Two unequal rooms joined by one door

The hard box 0 < x < 11, 0 < y < 7 has a thin hard wall at x = 7, open for 0 < y < 2. Bound the lowest levels of the continuum −∇².

Bounds, including those on the lowest level's shift, are rounded outwards (lower ones down, upper ones up). Gaps, percentages and the shift come from the printed numbers.

Without the wall, the first levels are 170π²/5929 = 0.2830 and 317π²/5929 = 0.5277. With the door shut, the first is 2π²/49 = 0.402840996. At energy E, the mode sin qy with q = mπ/7 has κ = √(q² − E), and with unit value at the wall and zero at both ends, its slope drops there by D = κ(coth 7κ + coth 4κ).

Weinstein's method lowers the levels by relaxing ψ = 0 on the wall to the single condition ∫gψ dy = 0. Take g = 3 on (2, 2.25) and 1 on (2.25, 7), so that G = ∫g sin qy dy = [3 cos(2q) − 2 cos(9q/4) − cos(7q)]/q. At E = 0.397:

m | κ | D | G | G²/D ≤
1 | 0.442244i | −9.720 | 4.025 | −1.666
2 | 0.6393 | 1.286 | −0.891 | 0.618
3 | 1.190 | 2.380 | 0.211 | 0.019
4 | 1.681 | 3.362 | −1.368 | 0.557
5 | 2.1537 | 4.307 | −0.146 | 0.005
6 | 2.618 | 5.236 | −0.401 | 0.031
7 | 3.078 | 6.156 | 0.823 | 0.111
8 | 3.5347 | 7.069 | 0.366 | 0.019
9 | 3.9897 | 7.979 | 0.550 | 0.038
10 | 4.4435 | 8.887 | −0.477 | 0.026

The later terms add at most 0.209, for a total of at most −0.033. A negative total means that the constraint removes the one level below E, so λ₁ ≥ 0.397. From above, let ψ solve −∇²ψ = Eψ in each room. Across the door it is piecewise linear, with 0 at the ends and 5 at 1 and 6 at 1.5. Its transform is F = [3 sin(q) + 14 sin(3q/2) − 12 sin(2q)]/q². At E = 0.401:

m | κ | D | F | F²D ≤
1 | 0.446743i | −31.14 | 3.220 | −322.8
2 | 0.6361 | 1.280 | 5.331 | 36.4
3 | 1.188185 | 2.3765 | 5.6994 | 77.2
4 | 1.680 | 3.360 | 4.408 | 65.3
5 | 2.153 | 4.306 | 2.170 | 20.3
6 | 2.6173 | 5.235 | −0.036 | 0.1
7 | 3.077 | 6.154 | −1.418 | 12.4
8 | 3.534 | 7.068 | −1.6779 | 19.9
9 | 3.989 | 7.978 | −1.052 | 8.9
10 | 4.443 | 8.886 | −0.102 | 0.1

The later terms add at most 24.6, for a total of at most −57.6. This has the sign of ∫|∇ψ|² − Eψ², so λ₁ ≤ 0.401. With several functions of each kind the sums become matrices, whose negative eigenvalues count the levels. The first row below starts afresh, with a constant g on each piece of wall and a single hat function in each door, and later rows subdivide these, most finely near the wall's tips.

functions g, ψ | λ₁ | λ₂ | λ₃ | λ₄ | λ₁'s gap/shift | time
1, 1 | 0.3945 to 0.4012 | 0.737 to 0.808 | 0.912 to 0.994 | 1.001 to 1.008 | 255% | 70 ms
4, 3 | 0.39952 to 0.40040 | 0.7969 to 0.8022 | 0.9841 to 0.9881 | 1.003 to 1.008 | 34% | 0.1 s
8, 6 | 0.40011 to 0.40026 | 0.8002 to 0.8012 | 0.9862 to 0.9871 | 1.006 to 1.008 | 5.7% | 0.1 s
16, 13 | 0.400199 to 0.400215 | 0.8007 to 0.8009 | 0.9866 to 0.9868 | 1.007 to 1.008 | 0.61% | 0.2 s

The shift of λ₁ from the shut room is 0.002625 to 0.002642, and the table divides by the first. That is 2.2% of what removing the wall would give, with 29% of it open.